The dipole moment μ_z of ClSN from energy bounds alone

ClSN lies in the yz plane, with z pointing from S to N and Cl on the +y side. It has Cl–S = 2.24 Å, S–N = 1.46 Å and ∠ClSN = 119°. Ĥ is the Coulomb Hamiltonian of 8 electrons (32 more are frozen) in 6 orbitals: 3a″² 15a′² 4a″² 16a′² of Hartree–Fock (RHF) in cc-pVDZ, and the span of their 2 most occupied MP2 natural virtuals. Its rounded integrals define a finite-basis problem, not the continuum one. Energies are in mEh, with totals counted from E(RHF) = −911.391 Eh. The Fock levels are 3a″ −562 (63% on S), 15a′ −452 (96% on Cl), 4a″ −446 (90% on Cl), 16a′ −415 (52% on Cl), 5a″ 68 (64% on N) and 17a′ 137 (51% on S). Percentages are uncertified weights of orbitals on atoms and, below, of vectors in excitations i → a of the RHF determinant (only the largest are listed).

ψ is the lowest of 57 ¹A′ states (in Cs), and A is the dipole moment μ_z, Σqz over all charges q, about the centre of nuclear charge (in D). Operators are projected on these states. Enclose ⟨A⟩ in ψ from the concavity of the lowest energy of Ĥ + λA, using a sharp floor under the second level and these trial states, found anew at each λ in fixed orbitals: Ritz vectors in the Hartree–Fock determinant's Krylov spaces. Bounds are rounded outwards. Widths are taken from the printed bounds; other table entries, intermediate steps and diagnostics use unrounded values.

As exceptions, the worked example's bounds on ⟨A⟩, its δ, each λ* and ratios quoted in the text come from the printed numbers. The Ritz bound U is rounded up, and Temple's L down.

Shell by shell, RHF gives −7.391 (frozen electrons) − 2×2.662 (3a″) + 2×3.742 (15a′) + 2×3.132 (4a″) − 2×0.636 (16a′) ≈ −0.24. A's spectrum lies between A₋ = −27.3 and A₊ = 12.3. With ψ as a trial state, the lowest ¹A′ level of Ĥ + λ(A + 0.2) obeys E₀(λ) ≤ E₀(0) + λ(⟨A⟩ + 0.2). So ⟨A⟩ is enclosed by a Ritz bound U ≥ E₀(0) and Temple's L = E − σ²/(β − E) ≤ E₀(±λ), where E and σ are a trial state's mean energy and spread. β is the second level (at λ = 0, 72% 4a″ → 5a″) rounded down, and is proved by an untimed Cholesky factorization after lifting the lowest state. λ is in mEh per D.

Krylov 4 (4 functions) has U = −50.59. At λ = 5, L = −54.210 − 23.788²/(154 + 54.210) ≈ −56.93, so ⟨A⟩ ≥ −0.2 + (−56.93 + 50.59)/5 ≈ −1.5. At λ = −5, L = −49.863 − 20.171²/(186 + 49.863) ≈ −51.59, so ⟨A⟩ ≤ −0.2 + (−50.59 + 51.59)/5 ≈ 0.0.
λ | E | σ | β | L | ⟨A⟩
−20 | −64.81 | 22.8 | 211 | −66.69 | ≤ 0.7
−10 | −52.02 | 18.7 | 198 | −53.42 | ≤ 0.1
−5 | −49.86 | 20.2 | 186 | −51.59 | ≤ 0.0
−2 | −49.95 | 21.5 | 178 | −51.98 | ≤ 0.5
−1 | −50.21 | 21.9 | 175 | −52.35 | ≤ 1.6
0 | −50.59 | 22.3 | 171 | −52.84 | –
1 | −51.08 | 22.6 | 168 | −53.43 | ≥ −3.1
2 | −51.69 | 23.0 | 165 | −54.13 | ≥ −2.0
5 | −54.21 | 23.8 | 154 | −56.93 | ≥ −1.5
10 | −60.69 | 25.4 | 134 | −64.01 | ≥ −1.6
20 | −82.32 | 29.0 | 87 | −87.30 | ≥ −2.1

Summed over excited states, the uncertified curvature −E₀″(0) is χ = 2×0.694²/223 (72% 4a″ → 5a″) + 2×1.15²/453 (68% 3a″ 16a′ → 5a″ 17a′) + 2×4.52²/474 (31% 3a″ → 5a″) + 2×1.61²/517 (26% 3a″ 4a″ → 5a″²) + … ≈ 0.116. If the uncertainty δ = U − L(0) = 2.25 and χ stayed constant, ±λ would give a width of 2δ/λ + χλ, which is least, 1.4, at λ* = √(4.50/0.116) ≈ 6.2. Of the actual 1.5, rounding aside, about 40% comes from the errors of L, 40% from curvature and the rest from the error of U. Upper bounds E cannot replace L: doing so at λ = ±0.2 would claim [−0.6473, −0.6241], and miss the true −0.6550.

For each trial space, trying round λ in a range set by λ*, the excitation gap and A's spread, and with the width in units of 0.415, the distance from RHF's −0.240 to the uncertified true −0.655:
trial | dimension | ms each | δ | λ* | best λ tried | lower | upper | width
RHF | 1 | <0.1 | 240 | 64 | 10, −20 | A₋ | A₊ | 95
Krylov 2 | 2 | 0.2 | 20 | 19 | 10, −20 | −3.7 | 2.2 | 14
Krylov 4 | 4 | 0.4 | 2.2 | 6.2 | ±5 | −1.5 | 0.0 | 3.6
Krylov 6 | 6 | 0.6 | 0.43 | 2.7 | ±2 | −1.02 | −0.34 | 1.6
Krylov 8 | 8 | 0.8 | 0.029 | 0.71 | ±0.5 | −0.75 | −0.57 | 0.43
Krylov 12 | 12 | 1 | 0.00012 | 0.045 | ±0.05 | −0.661 | −0.649 | 0.029

From Krylov 4 to Krylov 12, δ shrinks 18000-fold and the width 120-fold. The RHF value, −0.239998, is first excluded by Krylov 6, and Krylov 12 proves that correlation in this space lowers ⟨A⟩ by 0.409 to 0.422 D. ⟨A⟩ is negative, as Krylov 6 is the first to prove. Of the uncertified shift, −0.415, changes of occupation (chiefly 3a″ −0.051, 4a″ −0.029, 16a′ −0.054, 5a″ +0.080 and 17a′ +0.055) supply −0.338. The other −0.077 is off-diagonal, A_pq times the density matrix, with its largest terms from 4a″–5a″ (2×1.99×(−0.0878) ≈ −0.35), 16a′–17a′ (2×3.49×0.0340 ≈ 0.24) and 3a″–4a″ (2×2.54×0.0306 ≈ 0.16).

Varying S–N, with new orbitals but λ kept near its best value above, Krylov 12 gives:
S–N | RHF value | β − U | δ | λ | lower | upper
1.46 Å | −0.24 | 222 | 0.00012 | ±0.05 | −0.661 | −0.649
1.70 Å | −0.3 | 195 | 0.00045 | ±0.1 | −0.907 | −0.882
2.00 Å | 0.28 | 244 | 4.1×10⁻⁵ | ±0.02 | −0.3435 | −0.3367

So ⟨A⟩ is lower at 1.70 Å than at any other value shown.